Bounds on ground-state correlations in the Hubbard model on the two-leg ladder at n = 1/2

Spin-½ electrons move on an infinite one-dimensional lattice with sites A and B in each cell. Each cell's bonds, with the far end's cell offset in brackets, are of two types:
  α (legs): A–A(1), B–B(1)
  β (rungs): A–B
Each site has three bonds.

  H = −Σ_bonds t T_ij + Σ_sites U d_i,

with T_ij = Σ_σ (c†_iσ c_jσ + h.c.), n_i = n_i↑ + n_i↓ and d_i = n_i↑ n_i↓. Here t = 1 and U = 3. There are n = 1/2 electrons per site, or 1 per cell, and e is the ground-state energy per site. What can be proved about ⟨d(A0)⟩ and ⟨T(A0,A1)⟩ and about other local means, in any ground state averaged over the translations and point symmetries of H? Sites are named by position, so B1 is site B of cell 1.

Bounds and proved ranges are rounded outwards (lower ends down, upper ends up), and a tiny safety margin can shift even round values. Percentages and ratios come from the printed numbers.

Averaging also over spin rotations changes none of the means bounded here. The state's expectation values (moments) have the given density, and obey four more kinds of constraint. Minimizing and maximizing a mean over all symmetric moments that do so is a semidefinite program, whose dual certifies the range.

Positivity: ⟨O†O⟩ ≥ 0 for every O on one bond, and for all linear combinations of the following. Operators are taken from windows: those of radius 0 to 3, counted in bonds, around the sites A0 B0 A1 hold 3, 7, 11 and 15 sites. The largest supplies c_i; b_i. That of radius 1 supplies S_i; {n_i, n_i²}; c_i c_i; c†_i c_j; c_i c_j; ñ_i c_j; S_i c_j; c†_i c_j c_j; S_i S_j. Here a pair i, j is a bond; ñ_i = n_i − 1; b_iσ = (2n_i,−σ − 1)c_iσ; S is the spin. Adjoints and all spin components are included. Positivity is also imposed for all O on the sites A0 B0 A1 B1. These involve 774 moments and give e ≥ −1.0396.

Energy: a ground state lies below every trial state. Uncorrelated sites, filled at random so as to minimize just the on-site terms, have energy 0. A Hartree–Fock state in a doubled cell (local spins up to 0.05, hardly any net spin) gives e ≤ −0.9496. Matrix-product states of bond dimension 16, 40 and 100 give e ≤ −0.9948, −1.0032 and −1.0050. So the moments' energy is held below −1.0050.

Stationarity: ⟨[H, O]⟩ = 0 for every number-conserving O. A search among O of low degree gave 13 independent equations with no new moments, raising the bound to −1.0366. Examples follow. We write P_ij = c†_i↑ c†_i↓ c_j↓ c_j↑ + h.c., X_ij = Σ_σ (c†_iσ c_jσ + h.c.) n_i,−σ, Y_ij = Σ_σ (c†_iσ c_jσ + h.c.)(n_i,−σ − n_j,−σ)², S_ij = ½ c†_i σ c_j + h.c. (σ being the Pauli matrices) and R_kij = c†_k↑ c†_k↓ (c_i↓ c_j↑ + c_j↓ c_i↑) + h.c.
O = Σ_σ n_i,−σ c†_iσ c_jσ − h.c., with i = B0, j = A0, gives after merging equivalent terms
  4⟨d(A0)⟩ − ⟨n(A0) n(B0)⟩ + 4⟨S(A0)·S(B0)⟩ + 2⟨P(A0,B0)⟩ + 1.5⟨Y(A0,B0)⟩ + 2⟨X(A0,B1)⟩ − ⟨n(B0) T(A0,B1)⟩ + 4⟨S(B0)·S(A0,B1)⟩ + 2⟨R(B0,A0,B1)⟩ = 0.
From the best trial state's unrounded means these terms are about 0.1172, −0.1568, −0.4633, 0.1158, 0.5678, 0.2481, −0.1680, −0.5107 and 0.2495, with sum −0.0004. Without stationarity, the moments found at the lowest and highest ⟨d(A0)⟩ make it −0.51 and 0.51.
O = Σ_σ n_i,−σ c†_iσ c_jσ − h.c., with i = A2, j = A1, gives after merging equivalent terms
  4⟨d(A1)⟩ − ⟨n(A1) n(A2)⟩ + 4⟨S(A1)·S(A2)⟩ + 2⟨P(A1,A2)⟩ + 1.5⟨Y(A1,A2)⟩ + ⟨X(A1,B2)⟩ + ⟨X(A0,A2)⟩ − 0.5⟨n(A2) T(A1,B2)⟩ + 2⟨S(A2)·S(A1,B2)⟩ + ⟨R(A2,A1,B2)⟩ − 0.5⟨n(A2) T(A1,A3)⟩ + 2⟨S(A2)·S(A1,A3)⟩ + ⟨R(A2,A1,A3)⟩ = 0.
From the best trial state's unrounded means these terms are about 0.117, −0.198, −0.147, 0.047, 0.292, 0.124, 0.005, −0.084, −0.255, 0.125, 0.049, −0.143 and 0.067, with sum −0.001. Without stationarity, the moments found at the lowest and highest ⟨d(A0)⟩ make it −0.32 and 0.29.

Stability: the state is a ground state of H − μN for some chemical potential μ, so ⟨O†[H − μN, O]⟩ ≥ 0. This is imposed for linear combinations of one-site operators from the window of radius 1. Since μ is unknown, they have to conserve N. For Hermitian O it is the sum rule ⟨[O, [H, O]]⟩ ≥ 0:
  O = d(A0) gives ⟨X(A0,B0)⟩ + 2⟨X(A0,A1)⟩ ≥ 0;
  O = n(A0) gives ⟨T(A0,B0)⟩ + 2⟨T(A0,A1)⟩ ≥ 0.

The table has the proved ranges as constraints are added, and then as some are weakened again.
constraints | ⟨d(A0)⟩ | ⟨T(A0,A1)⟩ | seconds
single bonds and energy | 0.0000 to 0.1527 | 0.504 to 1.001 | 0.1
positivity and energy | 0.0068 to 0.0480 | 0.574 to 0.809 | 7
+ stationarity | 0.0157 to 0.0393 | 0.590 to 0.802 | 7
+ stability | 0.0157 to 0.0393 | 0.590 to 0.802 | 7
all four, with the mean-field ceiling −0.9496 | 0.0094 to 0.0538 | 0.516 to 0.850 | 7
no energy ceiling | 0.0000 to 0.2501 | −0.001 to 0.888 | 5
no energy ceiling and no stability | 0.0000 to 0.2501 | −0.880 to 0.888 | 5
For ⟨d(A0)⟩, stationarity narrows the range by 43%. With no ceiling it is 11 times as wide. For ⟨T(A0,A1)⟩, stationarity narrows the range by 10%. With no ceiling it is 4.2 times as wide, and there stability cuts 50% of the range.

With all constraints, the proved ranges are these, beside uncertified values.
mean | bonds apart | proved range | best trial state | mean field
⟨d(A0)⟩ | 0 | 0.0157 to 0.0393 | 0.0293 | 0.0604
⟨T(A0,A1)⟩ | 1 | 0.590 to 0.802 | 0.622 | 0.631
⟨T(A0,B0)⟩ | 1 | 0.551 to 0.974 | 0.941 | 1.000
⟨T(A0,A2)⟩ | 2 | −0.061 to 0.404 | 0.009 | 0.000
⟨T(A0,B1)⟩ | 2 | 0.370 to 0.642 | 0.595 | 0.631
⟨S(A0)·S(B0)⟩ | 1 | −0.158 to −0.008 | −0.116 | −0.091
⟨S(A0)·S(A1)⟩ | 1 | −0.094 to −0.001 | −0.037 | −0.039
⟨S(A0)·S(A2)⟩ | 2 | −0.149 to 0.134 | 0.004 | 0.002
⟨S(A0)·S(B1)⟩ | 2 | −0.128 to 0.003 | −0.056 | −0.039
⟨n(A0) n(A1)⟩ | 1 | 0.119 to 0.247 | 0.198 | 0.200
⟨n(A0) n(B0)⟩ | 1 | 0.106 to 0.253 | 0.157 | 0.121
⟨n(A0) n(B1)⟩ | 2 | 0.157 to 0.308 | 0.219 | 0.200
⟨n(A0) n(A2)⟩ | 2 | 0.135 to 0.362 | 0.248 | 0.249
⟨P(A0,B0)⟩ | 1 | 0.010 to 0.075 | 0.058 | 0.121
⟨P(A0,A1)⟩ | 1 | 0.002 to 0.055 | 0.024 | 0.050
⟨P(A0,B1)⟩ | 2 | −0.007 to 0.052 | 0.023 | 0.050

The sign of the spin correlation is antiferromagnetic for ⟨S(A0)·S(B0)⟩ and ⟨S(A0)·S(A1)⟩, and left open for ⟨S(A0)·S(A2)⟩ and ⟨S(A0)·S(B1)⟩. The ranges exclude the mean-field value of ⟨d(A0)⟩, ⟨T(A0,B0)⟩ and ⟨P(A0,B0)⟩. The energy itself is known to 3.1% of the 1.0050 gained over the uncorrelated sites: −1.0366 ≤ e ≤ −1.0050.